Moment hierarchy for a compass-type model on the J₁–J₂–J₃ honeycomb lattice, K = (−1, −0.3, −0.5)

Spins 1/2 with Pauli matrices σ = (X, Y, Z) sit on the infinite J₁–J₂–J₃ honeycomb lattice. Its 2D cell has two sites (A1, A2), and A2(1,0) is A2 shifted by (1,0) cells. Each cell's twelve bonds form three symmetry classes:
class 1, K₁ = −1: x-bonds A1–A2, A1–A2(1,0), A1–A2(0,1) (first neighbours, making a connected net)
class 2, K₂ = −0.3: y-bonds A1–A1(1,0), A1–A1(0,1), A1–A1(1,−1), A2–A2(1,0), A2–A2(0,1), A2–A2(1,−1) (second neighbours, making separate nets)
class 3, K₃ = −0.5: y-bonds A1–A2(1,1), A1–A2(1,−1), A1–A2(−1,1) (third neighbours, making separate nets)
H = Σ K σᵞᵢσᵞⱼ counts each bond once. Here γ is the bond's own axis. Bound the ground-state energy per site, e.

Bounds and proved ranges are rounded outwards (lower ends down, upper ends up). Gaps and percentages come from the printed numbers.

Let k₁, k₂, k₃ be the means of ⟨σᵞσᵞ⟩ over each class. Then e = −1.5 k₁ − 0.9 k₂ − 0.75 k₃. Squares give a first bound. Products are symmetrized, so that anticommuting strings cancel, and a string outside H is bounded by ±1.
Call A1 site 0 and A2, A2(1,0), A2(0,1), A1(1,0), A1(−1,0), A1(0,1), A1(0,−1), A1(1,−1), A1(−1,1), A2(1,1), A2(1,−1), A2(−1,1) sites 1 to 12, with T₁ = X₀X₁+X₀X₂+X₀X₃, T₂ = Y₀Y₄+Y₀Y₅+Y₀Y₆+Y₀Y₇+Y₀Y₈+Y₀Y₉ and T₃ = Y₀Y₁₀+Y₀Y₁₁+Y₀Y₁₂. For V = −4.6 + T₁ + 0.3 T₂ + 0.5 T₃,
  0 ≤ V² = 21.16 − 9.2 T₁ − 2.76 T₂ − 4.6 T₃ + T₁² + 0.6 T₁T₂ + T₁T₃ + 0.09 T₂² + 0.3 T₂T₃ + 0.25 T₃².
On average T₁ = 3k₁, T₂ = 6k₂, T₃ = 3k₃, T₁² ≤ 9, T₁T₂ = 0, T₁T₃ = 0, T₂² ≤ 24 + 12k₂, T₂T₃ ≤ 18 and T₃² ≤ 9, so −27.6 k₁ − 15.48 k₂ − 13.8 k₃ ≥ −39.97.
Multiplying by 5/92 gives e ≥ −2.17229 + R, with the remainder R = −0.0587 k₂ (rounded away from zero). Since k₂ ≤ 1, R ≥ −0.0587. So e ≥ −2.2310.

Any state bounds e from above. These repeat a unit along the given cell vectors, perhaps with commuting or disjoint gates on top, so that interval arithmetic can evaluate them on the infinite lattice.
optimized unit | repeated by | e ≤
two unentangled spins | (1,0) (0,1) | −1.65 + 10⁻⁶
two spins with 12 commuting gates exp(−iθSᶻSᶻ), one a bond, in local axes | (1,0) (0,1) | −1.7671
one 16-site cluster | (3,−2) (1,2) | −1.7432
one 16-site cluster joined by three 4-site gates | (3,−2) (1,2) | −1.7673

The matrix ⟨P†Q⟩ over any list of operators is positive semidefinite in every state. A ground state averaged over symmetries keeps its energy, so entries can be equated under translations and 12 point operations, and many vanish or coincide by spin symmetries and time reversal. Optimizing over the remaining entries, or moments, is a semidefinite program, whose dual certificate is verified in interval arithmetic. The list is centred on A1, with 1 included, and reach is the sum of an operator's sites' distances from the centre, in bonds. For example, with A1, A2, A1(1,0), A2(1,1) as sites 0 to 3, the matrix's real part includes
P \ Q | X₀ | X₁ | iZ₀Y₂ | iZ₀Y₃
X₀ | 1 | k₁ | k₂ | k₃
X₁ | k₁ | 1 | 0 | 0
iZ₀Y₂ | k₂ | 0 | 1 | ⟨Y₂Y₃⟩
iZ₀Y₃ | k₃ | 0 | ⟨Y₂Y₃⟩ | 1

rung | operators added (how many) | moments | e ≥ | relative gap to −1.7673 | uncertified k₁, k₂, k₃ | seconds
1 | X, Y, Z to reach 1 (39); H's own bond strings to reach 1 (12) | 21 | −2.1229 | 20% | 0.60, 0.74, 0.74 | <0.1
2 | X, Y, Z to reach 3 (219); H's own bond strings to reach 3 (111) | 305 | −2.1153 | 20% | 0.59, 0.73, 0.75 | 0.5
3 | other Pauli strings on bonds to reach 2 (360) | 1348 | −1.7862 | 1.1% | 0.21, 0.89, 0.89 | 5
4 | X, Y, Z to reach 6 (759); H's own bond strings to reach 6 (357) | 2764 | −1.7836 | 0.92% | 0.20, 0.90, 0.90 | 47

Starting from rung 3's −1.7862, each group of operators is either dropped or extended by one shell, and the extensions' gains were used to choose rung 4:
operators | e ≥ if dropped | next reach (how many) | moments | e ≥ if extended
X, Y, Z | −1.8178 | 4 (363) | 1423 | −1.7847
H's own bond strings | −1.7862 | 4 (165) | 1601 | −1.7862
other Pauli strings on bonds | −2.1153 | not run | – | –
Dropping other Pauli strings on bonds costs most, 0.3291 or 1741% of that rung's gap. Of the extensions that were run, that of X, Y, Z gains most, 0.0015 or 7.9% of that rung's gap.

Rung 4 raises the −2.2310 worked out above to −1.7836, with a separate certificate that isn't printed. So −1.7836 ≤ e ≤ −1.7673, which is 0.1173 to 0.1336 below the unentangled state's −1.65. Diagonalizing 16 sites with periods (3,−2) (1,2) gives an uncertified −1.7734. Minimizing and maximizing a mean under rung 3 and e ≤ −1.7673 bounds it too.
symmetry-averaged mean | rung 4, uncertified | best trial state | proved range
k₁ | 0.203 | 0.163 | 0.121 to 0.347
k₂ | 0.895 | 0.923 | 0.752 to 0.961
k₃ | 0.897 | 0.923 | 0.758 to 0.962

At other values of K₂, rung 3 and a state with commuting gates, its repeating unit and angles chosen afresh for each row, give these bounds, beside the rung's uncertified means:
K₂ | e ≥ | e ≤ | relative gap | k₁ | k₂ | k₃
−0.9 | −3.5091 | −3.5047 | 0.13% | 0.08 | 0.98 | 0.98
−0.7 | −2.9229 | −2.9164 | 0.22% | 0.10 | 0.97 | 0.97
−0.5 | −2.3444 | −2.3347 | 0.42% | 0.13 | 0.95 | 0.95
−0.1 | −1.5420 | −1.5338 | 0.53% | 0.96 | 0.04 | 0.12
0.1 | −1.5410 | −1.5336 | 0.48% | 0.97 | −0.03 | 0.11
0.5 | −1.6229 | −1.5863 | 2.3% | 0.88 | −0.11 | 0.18